Bound states of a network with nine attractive vertices and two leads

The wires are AB, BD of length 1; EF, FG, GH, HI of length 2; AG, BC, DE, EI, HJ, JK of length 3. Half-infinite leads start at G and I. A continuous ψ has the energy ∫ψ′² + Σαψ(vertex)², with α = −2 at A, C, D, E, F, G, H, J and K; α = 0 at B and I. Count the levels λ = −κ² below the continuum, and bound them.

Bounds on λ and κ are rounded outwards (lower ones down, upper ones up), and for the supersolution κ coth κℓ is rounded down and κ/sinh κℓ up. Percentages and factors come from the printed bounds, and are rounded up.

For given vertex values, named after the vertices, the least energy is approached with ψ linear on the wires and nearly constant on the leads:

−2A²/3 + 7B²/3 − 5C²/3 − 2D²/3 − 5E²/6 − F² − 2G²/3 − 2H²/3 + 5I²/6 − 4J²/3 − 5K²/3 − 2AB − 2AG/3 − 2BC/3 − 2BD − 2DE/3 − EF − 2EI/3 − FG − GH − HI − 2HJ/3 − 2JK/3
= −(5/3)(C + B/5)² − (5/3)(K + J/5)² − (19/15)(J + 5H/19)² − (2/3)(A + 3B/2 + G/2)² + (39/10)(B − 10D/39 + 5G/39)² − (12/13)(D + 13E/36 − 5G/36)² − (F + E/2 + G/2)² − (25/54)(E − 11G/25 + 18I/25)² − (31/150)(G + 75H/31 + 22I/31)² + (743/1178)(H − 171I/743)² + (850/743)I².

With eight negative squares, there are exactly eight negative levels.

Cutting every wire at its midpoint lowers all levels, and forcing ψ = 0 at a vertex's neighbours raises the lowest. Either way, each attractive vertex is left at the centre of a star, whose κ solves one equation.

vertex | cut star | pinned star
A, D | κ[tanh(κ/2) + tanh(3κ/2)] = 2, κ ≤ 1.304 | κ[coth(κ) + coth(3κ)] = 2, κ ≥ 0.787
C, K | κ[tanh(3κ/2)] = 2, κ ≤ 2.01 | κ[coth(3κ)] = 2, κ ≥ 1.99
E | κ[tanh(κ) + 2 tanh(3κ/2)] = 2, κ ≤ 0.839 | κ[coth(2κ) + 2 coth(3κ)] = 2, κ ≥ 0.605
F | κ[2 tanh(κ)] = 2, κ ≤ 1.2 | κ[2 coth(2κ)] = 2, κ ≥ 0.957
G | κ[1 + 2 tanh(κ) + tanh(3κ/2)] = 2, κ ≤ 0.679 | κ[1 + 2 coth(2κ) + coth(3κ)] = 2, κ ≥ 0.367
H | κ[2 tanh(κ) + tanh(3κ/2)] = 2, κ ≤ 0.879 | κ[2 coth(2κ) + coth(3κ)] = 2, κ ≥ 0.566
J | κ[2 tanh(3κ/2)] = 2, κ ≤ 1.082 | κ[2 coth(3κ)] = 2, κ ≥ 0.994

So −4.05 ≤ λ₁ ≤ −3.96.

For given vertex values, the least energy plus κ²∫ψ² is a quadratic form. Its matrix Q has the diagonal α + κ×(leads) + Σκ coth κℓ and the off-diagonals −κ/sinh κℓ. At κ = 2.01, (κ coth κℓ, κ/sinh κℓ) is (2.083, 0.549) for ℓ = 1; (2.011, 0.073) for ℓ = 2; (2.010, 0.010) for ℓ = 3. Rounded down and applied to (1, 1, 1, 1, 1, 1, 1, 1, 1, 1, 20), Q gives

A: 2.093×1 − 0.549×1 − 0.010×1 = 1.534
B: 6.176×1 − 0.549×(1 + 1) − 0.010×1 = 5.068
C: 0.010×1 − 0.010×1 = 0
D: 2.093×1 − 0.549×1 − 0.010×1 = 1.534
E: 4.031×1 − 0.010×(1 + 1) − 0.073×1 = 3.938
F: 2.022×1 − 0.073×(1 + 1) = 1.876
G: 6.042×1 − 0.010×1 − 0.073×(1 + 1) = 5.886
H: 4.032×1 − 0.073×(1 + 1) − 0.010×1 = 3.876
I: 6.031×1 − 0.010×1 − 0.073×1 = 5.948
J: 2.020×1 − 0.010×(1 + 20) = 1.81
K: 0.010×20 − 0.010×1 = 0.19

Such a positive vector with no negative row (a supersolution) makes Q positive semidefinite, so λ₁ ≥ −4.0401. In general Q has one negative pivot for each level below −κ². Take the pivots from A to K.

At κ = 2.001 they are 2.08, 6.01, 0.0010, 2.03, 4.00, 2.00, 6.00, 4.00, 6.00, 2.00, 0.00098, and at 2 the negative one is K's −2.5×10⁻⁵, so −4.0041 ≤ λ₁ ≤ −4.0000.
At κ = 2 they are 2.07, 6.00, 8.2×10⁻⁶, 1.92, 4.00, 2.00, 6.00, 4.00, 6.00, 2.00, −2.5×10⁻⁵, and at 1.999 the negative ones are C's −0.00099 and K's −0.0010, so −4.0000 ≤ λ₂ ≤ −3.9960.
At κ = 1.046 they are 0.391, 1.93, −0.954, 0.028, 0.884, 0.079, 0.379, 1.03, 2.97, 0.091, −1.04, and at 1.045 the negative ones are C's −0.96, G's −0.053 and K's −1.0, so −1.0942 ≤ λ₃ ≤ −1.0920.
At κ = 1.012 they are 0.337, 1.52, −0.990, −0.132, 1.15, 0.032, 0.238, 0.802, 2.65, 0.020, −1.45, and at 1.011 the negative ones are C's −0.99, D's −0.14, I's −12 and K's −1.1, so −1.0242 ≤ λ₄ ≤ −1.0221.
At κ = 0.995 they are 0.310, 1.28, −1.01, −0.253, 1.07, −0.0058, 13.6, 1.06, 2.97, −0.0096, 0.060, and at 0.994 the negative ones are C's −1.0, D's −0.26, F's −0.0080, J's −0.012 and K's −0.12, so −0.9901 ≤ λ₅ ≤ −0.9880.
At κ = 0.807 they are 0.028, −25.6, −1.18, 0.060, 0.163, −0.939, 0.310, 0.205, 2.27, −0.465, −1.14, and at 0.806 the negative ones are B's −27, C's −1.2, F's −1.1, H's −0.082, J's −0.12 and K's −1.0, so −0.6513 ≤ λ₆ ≤ −0.6496.
At κ = 0.633 they are −0.208, 7.14, −1.34, −0.330, 0.180, −1.35, 1.08, 0.0073, −15.4, −0.019, 0.635, and at 0.632 the negative ones are A's −0.21, C's −1.3, D's −0.33, F's −1.4, I's −28, J's −0.053 and K's −0.63, so −0.4007 ≤ λ₇ ≤ −0.3994.
At κ = 0.484 they are −0.383, 5.11, −1.47, −0.563, −0.170, 0.378, 0.182, −1.18, −0.010, 2.40, −1.48, and at 0.483 the negative ones are A's −0.38, C's −1.5, D's −0.56, E's −0.17, H's −1.3, I's −0.094, J's −0.46 and K's −1.3, so −0.23426 ≤ λ₈ ≤ −0.23328.

Against those upper bounds, κ² of the deepest cut stars overstates the binding energies by at most 1.1%, 1.2%, 56%, 67%, 46%, 81%, 94% and a factor of 3.1, and the supersolution, with κ set just above the numerical ground state's, overstates the first by at most 1.1%.